Temple's bound for LiH₅⁷⁺ as a piece of the body-centred cubic lattice

Nuclei 1–6, of charges 1, 1, 3, 1, 1, 1, are fixed at (0,1,1), (1,0,2), (1,2,0), (2,1,1), (2,3,1) and (3,2,2), in units of 2/√3. An electron in ℝ³, at distances r₁, …, r₆ from them, has H = −½Δ − 1/r₁ − 1/r₂ − 3/r₃ − 1/r₄ − 1/r₅ − 1/r₆ in atomic units. We enclose its ground energy E from a trial function's mean ⟨H⟩ and variance σ².

Bounds are rounded outwards (lower ones down, upper ones up), and gaps come from the printed numbers. Each basis's ⟨H⟩ and Eckart's numerator are rounded up, and ρ and Eckart's denominator down.

The point group Cs makes the sites within {1,5} and {2,6} equivalent. The distances, which the sums use unrounded, are
site | to 1 | to 2 | to 3 | to 4 | to 5 | to 6 | others' charge/distance, summed | ⟨H⟩ in its 1s orbital
1 | 0 | 2 | 2 | 2.31 | 3.27 | 3.83 | 3.00 | −3.37
2 | 2 | 0 | 3.27 | 2 | 3.83 | 3.27 | 2.49 | −2.92
3 | 2 | 3.27 | 0 | 2 | 2 | 3.27 | 2.11 | −6.61
4 | 2.31 | 2 | 2 | 0 | 2.31 | 2 | 3.37 | −3.70

The ground state has no node, so the group leaves it unchanged, and all trial functions below are invariant too. If ρ is at most the next level of that symmetry, then ⟨(H−E)(H−ρ)⟩ ≥ 0, so E ≥ ⟨H⟩ − σ²/(ρ − ⟨H⟩) once ⟨H⟩ < ρ. Birman–Schwinger with N Sturmian shells on each of the 6 sites and a bounded tail certifies these floors under the first three such levels:
N | lowest | second | third | time
2 | −10.9 | −5.64 | −5.56 | 50 ms
4 | −8.05 | −4.17 | −3.56 | 60 ms
6 | −7.20 | −4.04 | −3.37 | 0.2 s
8 | −6.90 | −4.00 | −3.34 | 0.8 s
10 | −6.779 | −3.975 | −3.327 | 3.2 s
So take ρ = −3.98.

As a first trial function u, add up
4e^(−r₃²) + 10e^(−8r₃²).
With T = −½Δ and V = T − H, normalized u has ⟨T⟩ = 3.45, ⟨V⟩ = 9.80, ‖Tu‖² = 42.4, 2⟨Tu,Vu⟩ = 128.8 and ⟨V²⟩ = 148.4. So ⟨H⟩ is in [−6.36, −6.35] and σ² = ‖Hu‖² − ⟨H⟩² ≈ 42.4 − 128.8 + 148.4 − 40.4, from unrounded integrals, is at most 21.6, which gives E ≥ −6.36 − 21.6/2.37 ≥ −15.5.

Now give each site Gaussians with exponents 0.2×2.5ʲ, j = 0–31 for s, 1–10 for p, 1–6 for d and 2–4 for f, and keep their combinations of that symmetry; the interval integrals take 27 s. Temple uses the Ritz vector, and Lehmann's bound is Temple's maximized over the basis, which grows in j or in angular momentum, whichever gives the smaller σ². The split is the percentage of σ² within 0.04 of a site, from 0.04 to 0.4, and beyond 0.4 (uncertified).
basis | size | ⟨H⟩ | σ² ≤ | split | Temple | Lehmann | its gap/(−E)
s, j≤3 | 16 | −6.180 | 20.0 | 38/54/8 | −15.28 | −10.06 | 59%
s, j≤6 | 28 | −6.601 | 15.2 | 87/13/<1 | −12.41 | −9.13 | 38%
s, j≤10 | 44 | −6.614 | 3.10 | 98/1/1 | −7.80 | −7.50 | 13%
s, j≤15 | 64 | −6.614 | 0.367 | 88/1/11 | −6.76 | −6.75 | 2.1%
s, j≤20 | 84 | −6.6148 | 0.0782 | 42/6/52 | −6.645 | −6.642 | 0.41%
sp, j≤20 | 184 | −6.6243 | 0.0346 | 93/1/6 | −6.638 | −6.638 | 0.21%
sp, j≤25 | 204 | −6.62438 | 0.00557 | 60/4/36 | −6.6265 | −6.6263 | 0.029%
sp, j≤31 | 228 | −6.624381 | 0.00251 | 11/8/81 | −6.62534 | −6.62512 | 0.011%
spd, j≤31 | 324 | −6.624589 | 0.000586 | 39/8/53 | −6.62482 | −6.62480 | 0.0032%
spdf, j≤31 | 390 | −6.624598 | 0.000455 | 48/8/44 | −6.62478 | −6.62477 | 0.0026%
In the last row Temple's bound is 0.000455/2.64 ≈ 0.00017 under ⟨H⟩, and beats the Sturmian floor −6.779.

Raising the top exponent from 1907 to 186265 divides σ² by 8.4 and lifts Temple's bound by 1.0, while the unrounded ⟨H⟩ moves by 6×10⁻⁵. A missing cusp costs variance in proportion to (charge × ψ)² at the site. The best ψ has |ψ| = 0.018 at {1,5}, |ψ| = 0.00074 at {2,6}, |ψ| = 2.9 at {3} and |ψ| = 0.022 at {4}, which, counting every site, predicts shares of <1%, <1%, 100% and <1%; within 0.04 of the sites, the row s, j≤10 has <1%, <1%, 100% and <1%. In the row s, j≤3, Lehmann's vector cuts Temple's error, measured from −6.624598, 2.5-fold although only 37% of it is the wanted state; 48% is the last row's second Ritz state, at −3.95.

Leaving out some of the 390 functions moves the two unrounded bounds as follows:
left out | ⟨H⟩ rises by | Lehmann falls by
j>10 | 6.0×10⁻⁵ | 0.37
exponents up to 0.5 | 0.0016 | 0.0017
p | 0.0036 | 0.0036
d | 0.00018 | 0.00031
f | 8.9×10⁻⁶ | 3.2×10⁻⁵
those on {1,5} | 0.00012 | 0.00017
those on {2,6} | 3.2×10⁻⁷ | 7.9×10⁻⁷
those on {3} | 1.7 | 1.1
those on {4} | 7.9×10⁻⁵ | 8.7×10⁻⁵

With ρ = −5.64 from N = 2, Temple's last gap would be 0.00046 in place of 0.00017. Lehmann's method with two levels under ρ = −3.33 gives E ≥ −6.62473. Its floor for the second level of this symmetry, with the second Ritz value, puts that level in [−3.95517, −3.95418], which is [2.6694, 2.6706] above E. By Eckart's inequality, at most (⟨H⟩ − E)/(ρ − E) ≤ 0.00014/2.64 ≤ 5.4×10⁻⁵ of the last Ritz vector's squared norm lies outside the true state. Altogether −6.62473 ≤ E ≤ −6.624598.